Frustrating spins 1 on a doubly bridged pair of tetrahedra

All 8 sites have spin s = 1. H = Σ J Sᵢ·Sⱼ over 14 bonds:
J = 3 on 1–2, 1–3, 1–4, 5–7, 5–8, 6–7, 6–8
J = 1 on 3–6, 4–5
J = x on 2–3, 2–4, 3–4, 5–6, 7–8
As x rises from 0, bound the first point x* at which the ground state's total spin changes.

Bounds are rounded outwards (lower ones down, upper ones up), and the intercepts and slopes of the states' lines are rounded up. Percentages come from the printed bounds.

Write H = A + xB. For x ≤ 0, Lieb–Mattis applies to the sublattices {1,5,6} and {2,3,4,7,8}, of spins 3×1 = 3 and 5×1 = 5, so S = 2. Let E be the lowest energy with S = 2, and F that of the other 8 sectors. Certified diagonalization (<0.1 s) gives, at x = 0:
S | multiplets | energy ≥ | slope ⟨B⟩ ≤
0 | 91 | −25.511 | 1.396
1 | 232 | −28.375 | 3.716
2 | 280 | −30.839 | 4.956
3 | 238 | −26.962 | 4.979
4 | 154 | −20.404 | 4.987
5 | 76 | −11.570 | 4.983
The 3 sectors left out have energy ≥ −1.805.

Split B into solvable pieces, with S(…) summing spins:
  0.5 S(2,3,4)² ≥ 0
  S₅·S₆ ≥ −1×(1 + 1) = −2
  S₇·S₈ ≥ −1×(1 + 1) = −2
Subtract the squares' s(s+1) terms, 1.5×2 = 3. So B ≥ −2 − 2 − 3 = −7. By Weyl, F ≥ −28.375 − 7x while E's state at x = 0 gives E ≤ −30.838 + 4.956x, so x* ≥ 2.463/11.956 ≥ 0.206.

E and F are concave, so they lie above their chords and below their states' lines ⟨A⟩ + x⟨B⟩. The spin holds while one of E's lines is under F's chords, and has changed once one of F's lines is under E's chords. A coarse scan first finds the spin changed at x = 1.5, so start there.
x = 1.5: E ≥ −23.516 with line −30.558 + 4.696x, and F ≥ −24.836 (S = 1) with line −27.768 + 1.955x.
  −30.838 + 4.956x minus F's chord is −2.463 at 0 and 1.432 at 1.5, so x* ≥ 1.5×2.463/3.895 ≥ 0.94.
  −27.768 + 1.955x minus E's chord is 3.071 at 0 and −1.3195 at 1.5, so x* ≤ 1.5×3.071/4.3905 ≤ 1.05.
x = 1: E ≥ −25.916 with line −30.784 + 4.87x, and F ≥ −25.837 (S = 1) with line −27.893 + 2.057x.
  [0, 1] is safe: at worst, at 1, −25.914 < −25.837.
  −30.784 + 4.87x minus F's chord is −0.077 at 1 and 1.357 at 1.5, so x* ≥ 1 + 0.5×0.077/1.434 ≥ 1.0268.
  −27.893 + 2.057x minus E's chord is 0.08 at 1 and −1.2915 at 1.5, so x* ≤ 1 + 0.5×0.08/1.3715 ≤ 1.0292.

So 1.0268 ≤ x* ≤ 1.0292. The width is 0.23% of the lower end, and Weyl's bound reached 20% of that end. To first order in x, S = 0 would cross at (−25.511 + 30.839)/(4.956 − 1.396) ≈ 1.50. Classical spins start to cant near 1.00. Further diagonalization finds a ground state with S = 1 at x = 1.04 and 1.5; S = 0 at x = 2, 3 and 5; S = 1 at x = 10.